One biased qubit and two modes with rotating-wave and transverse coupling

With Pauli matrices X, Y, Z and untruncated oscillators a and b, in units of a's quantum,
H = 0.5X + 0.25Z + a†a + b†b + [(0.4X − 0.4iY)a† + h.c.] + 0.5X(b + b†).
Bound the ground energy E from below, by sums of squares and by constraints on the ground state's moments.

Bounds are rounded outwards (lower ones down, upper ones up). Gaps and percentages come from the printed numbers, unless stated otherwise.

H is real. A Ritz state with up to 8 quanta gives E ≤ −0.97376191, which is S ≈ 0.415 below the uncoupled level at −0.559. Dropping the squares A†A with A = 0.4X − 0.4iY + a and A†A with A = 0.5X + b leaves −0.57 + 0.5X − 0.07Z, so E ≥ −1.0749, a gap of 0.24 S.

Any other squares A†A may be dropped too, if what remains acts on the qubit alone. Letting A combine a, a†, b, b† and qubit operators of the same symmetry gives −0.9998, closing 74% of that gap. Further terms in A, the best pair first, with the runners-up in brackets:
Za and Za†: −0.9787, 95% closed (in their place, the pair with Zb would reach about −0.9835 and that with iYa −0.9850).
Xb and Xb†: −0.9760, 98% closed (in their place, the pair with iYb would reach about −0.9778 and that with iYa −0.9783).
Xa and Xa†: −0.97474, 99% closed (in their place, the pair with Zb would reach about −0.97561 and that with iYb −0.97586).
iYa and iYa†: −0.97425, 99.5% closed (in their place, the pair with Zb would reach about −0.97450 and that with iYb −0.97455).

Pruned and rounded, such a certificate is H = R + Σ Qᵢⱼvᵢ†vⱼ, with Q positive semidefinite and given by its lower triangle:
v = (1, X, iY, Z, a, a†, b, b†, Za, Za†),
Q = [0.136; 0.145, 0.436; 0.105, 0.022, 0.242; 0.135, 0.145, 0.105, 0.136; −0.006, −0.003, −0.011, −0.006, 0.001; 0.04, 0.038, 0.041, 0.04, −0.002, 0.014; −0.005, 0.481, −0.023, −0.005, 0, −0.001, 0.994; 0.005, 0.019, −0.023, 0.005, 0.001, 0, 0, 0.006; −0.074, −0.277, 0.325, −0.074, −0.012, 0.002, 0, −0.067, 0.967; 0.04, 0.071, 0.04, 0.04, −0.002, 0.012, 0.067, 0, 0.002, 0.018].
Expanding reproduces H's terms with oscillators, for example:
Xa: −0.003 + 0.038 + 0.325 + 0.04 = 0.4
iYa: 0.277 + 0.071 + 0.011 + 0.041 = 0.4
Xb: 0.481 + 0.019 = 0.5
a†a: 0.001 + 0.014 + 0.967 + 0.018 = 1
b†b: 0.994 + 0.006 = 1
a: −0.006 + 0.04 − 0.074 + 0.04 = 0
b: −0.005 + 0.005 = 0
Za: −0.074 + 0.04 − 0.006 + 0.04 = 0
iYb: 0.023 − 0.023 = 0
Zb: −0.005 + 0.005 = 0
What remains is R = −0.988, so E ≥ −0.988. This short version closes 86% of the first gap.

Allowing every A that is linear in the oscillators is the same as minimizing ⟨H⟩ over moments of degree 2 with all ⟨A†A⟩ ≥ 0, and gives −0.97406. An eigenstate also has ⟨[H, O]⟩ = 0, which that optimum violates. Of the most violated cases, these four gain most, with shares from unrounded bounds:
[H, Xb] = −0.5 − Xb + 0.5iYb + 0.8(Zab − Za†b) has the mean 0.0032. Imposed alone, it closes 2.7% of what is left.
[H, Zb] = −0.5iY − iYb − Zb − 0.8(Xab − Xa†b) − 0.8i(Yab + Ya†b) − i(Yb² + Yb†b) has the mean −0.0033. Imposed alone, it closes under 1% of what is left.
[H, iYb] = −0.5Z + 0.5Xb − iYb − Zb − 0.8(Zab + Za†b) − Zb² − Zb†b has the mean −0.0044. Imposed alone, it closes under 1% of what is left.
[H, Xa] = −0.4 − 0.4Z − Xa + 0.5iYa + 0.8(Za² − Za†a) has the mean 0.0017. Imposed alone, it closes under 1% of what is left.
A ground state has ⟨O†[H, O]⟩ ≥ 0 as well, since O cannot lower its energy. The cases that limit the fourth moments are
O = a²: ⟨0.8Xa†²a − 0.8iYa†²a + 2a†²a²⟩ ≤ 0.
O = ab: ⟨0.5Xa†b†a + 0.4Xa†b†b − 0.4iYa†b†b + 2a†b†ab⟩ ≤ 0.
O = b²: ⟨Xb†²b + 2b†²b²⟩ ≤ 0.

In the table O runs over the products whose commutator fits the degree, and ⟨Oᵢ†[H, Oⱼ]⟩ is a positive matrix.
constraints | moments | lower bound | gap/S | time
degree 2: squares | 32 | −0.97406 | 7.2e-4 | 10 ms
and [H, O] | 32 | −0.97400 | 5.7e-4 | 10 ms
and O†[H, O] | 32 | −0.97400 | 5.7e-4 | 10 ms
degree 4: squares alone | 145 | −0.97406 | 7.2e-4 | 50 ms
and O†[H, O] for O = a², ab, b² | 145 | −0.973780 | 4.4e-5 | 40 ms
and [H, O] | 145 | −0.973773 | 2.7e-5 | 70 ms
and O†[H, O] | 145 | −0.97376192 | 2.4e-8 | 70 ms
Squares of degree 4 alone gain nothing, as their quartic terms cannot cancel. The solver's residuals are bounded with the ground state's ‖aᵏψ‖ ≤ 0.8ᵏ and ‖bᵏψ‖ ≤ 0.5ᵏ, which follow from taking those powers for O. Maximizing ⟨H⟩ under the last row's constraints gives E ≤ −0.9737618 with no trial state.

With ⟨H⟩ held below the Ritz bound, the sixth row encloses these moments of the equal mixture of ground states:
moment | first row's optimum (uncertified) | proved
⟨X⟩ | −0.956 | [−0.9577, −0.9576]
⟨Z⟩ | −0.125 | [−0.1253, −0.1252]
⟨Xa⟩ | −0.366 | [−0.3665, −0.3664]
⟨iYa⟩ | −0.126 | [−0.1254, −0.1253]
⟨Xb⟩ | −0.470 | [−0.4698, −0.4697]
⟨a²⟩ | 0.096 | [0.0964, 0.0965]
⟨a†a⟩ | 0.169 | [0.1685, 0.1686]
⟨b†b⟩ | 0.231 | [0.2309, 0.2311]